Half molecule, half atom: a lower bound for masses 1, 1 and 1/2 and charges −1, −1 and 1

In the 3D continuum (ħ = 1), three particles with masses 1, 1 and 1/2 and charges −1, −1 and 1 have
H = p₁²/2 + p₂²/2 + p₃² + 1/r₁₂ − 1/r₁₃ − 1/r₂₃.
E is the bottom of the spectrum at zero total momentum, with no exchange symmetry imposed.

Final and intermediate bounds are rounded outwards (lower ones down, upper ones up), with their coefficients and those of P rounded in the safe direction. Gaps come from the printed bounds.

1. The split. H is the sum of a molecule with 1 and 2 fixed and an atom with 3 fixed, so E is at least the sum of their lowest energies:
H′ = p₃² + 0.66(1.05/r₁₂ − 1/r₁₃ − 1/r₂₃),
H″ = p₁²/2 + p₂²/2 + 0.307/r₁₂ − 0.34/r₁₃ − 0.34/r₂₃.
By scaling, H′ is at least (1/2)·0.66² times the least value of ε + 1.05/R, where ε is the lowest level of h = −∇²/2 − 1/r₁ − 1/r₂ with centres R apart.

2. The molecule at a few distances. Put ξ = (r₁ + r₂)/R, η = (r₂ − r₁)/R, x = η² and ψ = (ξ + c)^σ·e^(−pξ)P(x), with σ = 2R/(2p) − 1. Then hψ/ψ + 2p²/R² = (GP/P − f)/(2r₁r₂), where y = 1/(ξ + c),
f = σ[2pc + σ + 1 − 2(p(c² − 1) + cσ)y + (σ − 1)(c² − 1)y²] and GP = (1 − x)(p²P − 2P′ − 4xP″) + 4xP′.
By Barta's inequality, P > 0 and GP ≥ P·max f prove that h is at least −2p²/R². P comes from the power series, and a polynomial is nonnegative on [0, 1] if its coefficients' running sums are.
R = 1.1, p = 0.928: σ = 2.2/1.856 − 1 ≈ 0.18534, and c = 0.92 gives f ≤ 0.5362 − 0.0103y + 0.0232y² ≤ 0.5372 for 0 < y ≤ 1/1.92. P = 1 + 0.16x has GP − 0.5372P = 0.003984 + 0.15065344x − 0.13778944x² ≥ 0. So R²ε ≥ −1.722368.
R = 1.7, p = 1.31: σ = 3.4/2.62 − 1 ≈ 0.29771, and c = 0.9 gives f ≤ 1.089 − 0.011y + 0.040y² ≤ 1.095 for 0 < y ≤ 1/1.9. P = 1 + 0.3105x + 0.0283x² has GP − 1.095P = 0.0001 + 0.00015155x + 0.05072808x² − 0.04856563x³ ≥ 0. So R²ε ≥ −3.4322.
R = 2.9, p = 1.99: σ = 5.8/3.98 − 1 ≈ 0.45729, and c = 0.9 gives f ≤ 2.305 − 0.030y + 0.048y² ≤ 2.305 for 0 < y ≤ 1/1.9. P = 1 + 0.82x + 0.19x² has GP − 2.305P = 0.0151 + 0.037082x + 0.867187x² − 0.752419x³ ≥ 0. So R²ε ≥ −7.9202.
R = 4.7, p = 2.88: σ = 9.4/5.76 − 1 ≈ 0.63194, and c = 0.9 gives f ≤ 4.308 − 0.027y + 0.045y² ≤ 4.308 for 0 < y ≤ 1/1.9. P = 1 + 1.99x + 0.96x² + 0.21x³ has GP − 4.308P = 0.0064 + 0.058536x + 0.221088x² + 1.69452x³ − 1.741824x⁴ ≥ 0. So R²ε ≥ −16.5888.
R = 8.6, p = 4.79: σ = 17.2/9.58 − 1 ≈ 0.79541, and c = 0.9 gives f ≤ 8.287 + 0.309y + 0.031y² ≤ 8.459 for 0 < y ≤ 1/1.9. P = 1 + 7.242x + 10.45x² + 6.473x³ + 2.248x⁴ + 0.51x⁵ has GP − 8.459P = 0.0011 + 0.0089942x + 0.0181228x² − 0.0257927x³ + 0.0013455x⁴ + 11.9090642x⁵ − 11.701491x⁶ ≥ 0. So R²ε ≥ −45.8882.

3. Between them. R²ε is concave, since in units of R the operator R²h is linear in R. So it lies above its chords, and for U = ε + 1.05/R:
R ≤ 0.75: the united atom gives R²ε ≥ −2R², and U ≥ −0.6.
0.75 to 1.1: R²ε ≥ 0.155 − 1.707R, so U ≥ 0.155/R² − 0.657/R ≥ −0.601, with the minimum at R = 0.75.
1.1 to 1.7: R²ε ≥ 1.412 − 2.850R, so U ≥ 1.412/R² − 1.8/R ≥ −0.574, with the minimum at R ≈ 1.57.
1.7 to 2.9: R²ε ≥ 2.925 − 3.74R, so U ≥ 2.925/R² − 2.69/R ≥ −0.619, with the minimum at R ≈ 2.17.
2.9 to 4.7: R²ε ≥ 6.046 − 4.816R, so U ≥ 6.046/R² − 3.766/R ≥ −0.587, with the minimum at R ≈ 3.21.
4.7 to 8.6: R²ε ≥ 18.722 − 7.513R, so U ≥ 18.722/R² − 6.463/R ≥ −0.558, with the minimum at R ≈ 5.79.
R ≥ 8.6: ε rises with R (Lieb and Simon), so U ≥ −45.8882/8.6² ≥ −0.621.
So H′ ≥ −(1/2)·0.66²·0.621 ≥ −0.1353.

4. The atom. Without 0.307/r₁₂ the ground state is exp(−0.34r₁₃ − 0.34r₂₃), at −0.0578 − 0.0578 = −0.1156, and the next level is 0.04335 higher. The bare ground state has ⟨r₁₂⟩ = 35/(16·0.34) = 875/136, so by Cauchy–Schwarz 0.307/r₁₂ is at least 0.307/(875/136) times its projector. That lifts this one state and leaves the next level where it is.
H″ ≥ −0.1156 + min(0.307/(875/136), 0.04335) ≥ −0.0723. Together, E ≥ −0.1353 − 0.0723 = −0.2076.

5. Bazley's bound on the whole of H. With p₃² dropped, the bare state exp(−r₁₃ − r₂₃) has ⟨r₁₂⟩ = 35/16, and the same projection gives E ≥ −1 + min(1/(35/16), 3/8) = −0.625.

6. A trial state. Any state's mean energy bounds E from above. Put r₁₂ = x + y, r₁₃ = x + z, r₂₃ = y + z, with volume r₁₂r₁₃r₂₃ dx dy dz. For the weight exp(−αx − βy − γz), let Π = αβγ. In units of 1/Π³, the overlap (the integral of 1) is 2(α + β + γ)(αβ + αγ + βγ) − 4Π, and the integral of 1/r₁₂ is 2α²β² + (α + β + γ)Π. By parts, ψ = e^(−F) has ⟨p²⟩ = ⟨∇²F⟩/2. Between two exponentials with exponents a, b and a′, b′ at a particle, its p² gives (a + b)(a′ + b′) − (ab′ + a′b)(1 − cos θ), with θ the angle there, and the integral of 1 − cos θ₁ is 4α²(β + γ). Take ψ = φ + χ, with φ = exp(−4r₁₃ − r₂₃) and χ = exp(−r₁₃ − 4r₂₃).
φ² has (α, β, γ) = (8, 2, 10), Π = 160 and overlap 2·20·116 − 4·160 = 4000. 1/r₁₂ gives 2·16² + 3200 = 3712, 1/r₁₃ gives 2·80² + 3200 = 16000 and 1/r₂₃ gives 2·20² + 3200 = 4000.
Then p₁² gives 4·16000 = 64000, p₂² gives 4000 and p₃² gives 4·16000 + 4000 = 68000. The kinetic energy is (1/2)·64000 + (1/2)·4000 + 68000 = 102000 and the net attraction is −3712 + 16000 + 4000 = 16288.
φχ has (α, β, γ) = (5, 5, 10), Π = 250 and overlap 2·20·125 − 4·250 = 4000. 1/r₁₂ gives 2·25² + 5000 = 6250, 1/r₁₃ gives 2·50² + 5000 = 10000 and 1/r₂₃ gives 2·50² + 5000 = 10000. The three 1 − cos θ give 1500, 1500 and 4000.
Then p₁² gives 4·4000 = 16000, p₂² gives 4·4000 = 16000 and p₃² gives 25·4000 − 17·4000 = 32000. The kinetic energy is (1/2)·16000 + (1/2)·16000 + 32000 = 48000 and the net attraction is −6250 + 10000 + 10000 = 13750.
χ² mirrors φ², so φχ counts with the relative weight (16/25)³ = 0.262144. The sums are about 5048.58 for the norm, 114583 for the kinetic energy and 19892.5 for the attraction.
Multiplying the exponents by λ gives ⟨H⟩ ≤ 22.697λ² − 3.9402λ. At λ ≈ 0.08680, E ≤ −3.9402²/(4·22.697) ≤ −0.1710.

Result: −0.2076 ≤ E ≤ −0.1710. Relative to the trial state's total binding, 0.1710, the gaps are 21.4% (molecule plus atom) and 265% (Bazley). A large basis gives −0.1763 (uncertified), 0.0313 above the lower bound and 0.0053 below the upper.

Second case. Three particles with masses 1, 1 and 1/2 and charges −1, −1 and 5/4 have
H = p₁²/2 + p₂²/2 + p₃² + 1/r₁₂ − 5/(4r₁₃) − 5/(4r₂₃).

1. The split.
H′ = p₃² + 0.85(1/r₁₂ − 1/r₁₃ − 1/r₂₃),
H″ = p₁²/2 + p₂²/2 + 0.15/r₁₂ − 0.4/r₁₃ − 0.4/r₂₃.
By scaling, H′ is at least (1/2)·0.85² times the least value of ε + 1/R, where ε is the lowest level of h = −∇²/2 − 1/r₁ − 1/r₂ with centres R apart.

2. The molecule at a few distances.
R = 1.6, p = 1.25: σ = 3.2/2.5 − 1 = 0.28, and c = 0.9 gives f ≤ 0.989 − 0.008y + 0.039y² ≤ 0.996 for 0 < y ≤ 1/1.9. P = 1 + 0.283x + 0.024x² has GP − 0.996P = 0.0005 + 0.0078195x + 0.0514085x² − 0.0375x³ ≥ 0. So R²ε ≥ −3.125.
R = 3.4, p = 2.25: σ = 6.8/4.5 − 1 ≈ 0.51111, and c = 0.9 gives f ≤ 2.843 − 0.033y + 0.048y² ≤ 2.843 for 0 < y ≤ 1/1.9. P = 1 + 1.1x + 0.33x² has GP − 2.843P = 0.0195 + 0.01895x + 1.763685x² − 1.670625x³ ≥ 0. So R²ε ≥ −10.125.
R = 8.9, p = 4.94: σ = 17.8/9.88 − 1 ≈ 0.80162, and c = 0.92 gives f ≤ 8.731 + 0.035y + 0.025y² ≤ 8.757 for 0 < y ≤ 1/1.92. P = 1 + 7.823x + 12.07x² + 7.981x³ + 2.956x⁴ + 0.714x⁵ has GP − 8.757P = 0.0006 + 0.0977518x − 0.0849008x² − 0.0099374x³ + 0.058218x⁴ + 17.5746308x⁵ − 17.4241704x⁶ ≥ 0. So R²ε ≥ −48.8072.

3. Between them. R²ε is concave, since in units of R the operator R²h is linear in R. So it lies above its chords, and for U = ε + 1/R:
R ≤ 0.73: the united atom gives R²ε ≥ −2R², and U ≥ −0.631.
0.73 to 1.6: R²ε ≥ 0.662 − 2.367R, so U ≥ 0.662/R² − 1.367/R ≥ −0.706, with the minimum at R ≈ 0.969.
1.6 to 3.4: R²ε ≥ 3.097 − 3.889R, so U ≥ 3.097/R² − 2.889/R ≥ −0.674, with the minimum at R ≈ 2.14.
3.4 to 8.9: R²ε ≥ 13.790 − 7.034R, so U ≥ 13.790/R² − 6.034/R ≥ −0.661, with the minimum at R ≈ 4.57.
R ≥ 8.9: ε rises with R (Lieb and Simon), so U ≥ −48.8072/8.9² ≥ −0.617.
So H′ ≥ −(1/2)·0.85²·0.706 ≥ −0.2551.

4. The atom. Without 0.15/r₁₂ the ground state is exp(−0.4r₁₃ − 0.4r₂₃), at −0.08 − 0.08 = −0.16, and the next level is 0.06 higher. The bare ground state has ⟨r₁₂⟩ = 35/(16·0.4) = 175/32, so by Cauchy–Schwarz 0.15/r₁₂ is at least 0.15/(175/32) times its projector.
H″ ≥ −0.16 + min(0.15/(175/32), 0.06) = −116/875 ≥ −0.1326. Together, E ≥ −0.2551 − 0.1326 = −0.3877.

5. Bazley's bound on the whole of H. With p₃² dropped, the bare state exp(−5r₁₃/4 − 5r₂₃/4) has ⟨r₁₂⟩ = 7/4, and the same projection gives E ≥ −25/16 + min(1/(7/4), 75/128) = −111/112 ≥ −0.9911.

6. A trial state. Take ψ = φ + χ, with φ = exp(−r₁₂ − 9r₁₃ − 3r₂₃) and χ = exp(−r₁₂ − 3r₁₃ − 9r₂₃).
φ² has (α, β, γ) = (20, 8, 24), Π = 3840 and overlap 2·52·832 − 4·3840 = 71168. 1/r₁₂ gives 2·160² + 199680 = 250880, 1/r₁₃ gives 2·480² + 199680 = 660480 and 1/r₂₃ gives 2·192² + 199680 = 273408.
Then p₁² gives 250880 + 9·660480 = 6195200, p₂² gives 250880 + 3·273408 = 1071104 and p₃² gives 9·660480 + 3·273408 = 6764544. The kinetic energy is (1/2)·6195200 + (1/2)·1071104 + 6764544 = 10397696 and the net attraction is −250880 + (5/4)·660480 + (5/4)·273408 = 916480.
φχ has (α, β, γ) = (14, 14, 24), Π = 4704 and overlap 2·52·868 − 4·4704 = 71456. 1/r₁₂ gives 2·196² + 244608 = 321440, 1/r₁₃ gives 2·336² + 244608 = 470400 and 1/r₂₃ gives 2·336² + 244608 = 470400. The three 1 − cos θ give 29792, 29792 and 64512.
Then p₁² gives 40·71456 − 12·29792 = 2500736, p₂² gives 40·71456 − 12·29792 = 2500736 and p₃² gives 144·71456 − 90·64512 = 4483584. The kinetic energy is (1/2)·2500736 + (1/2)·2500736 + 4483584 = 6984320 and the net attraction is −321440 + (5/4)·470400 + (5/4)·470400 = 854560.
χ² mirrors φ², so φχ counts with the relative weight (40/49)³ ≈ 0.5439910. The sums are about 110039 for the norm, 14197100 for the kinetic energy and 1381350 for the attraction.
Multiplying the exponents by λ gives ⟨H⟩ ≤ 129.02λ² − 12.553λ. At λ ≈ 0.04865, E ≤ −12.553²/(4·129.02) ≤ −0.3053.

Result: −0.3877 ≤ E ≤ −0.3053. Relative to the trial state's total binding, 0.3053, the gaps are 27.0% (molecule plus atom) and 225% (Bazley). A large basis gives −0.3152 (uncertified).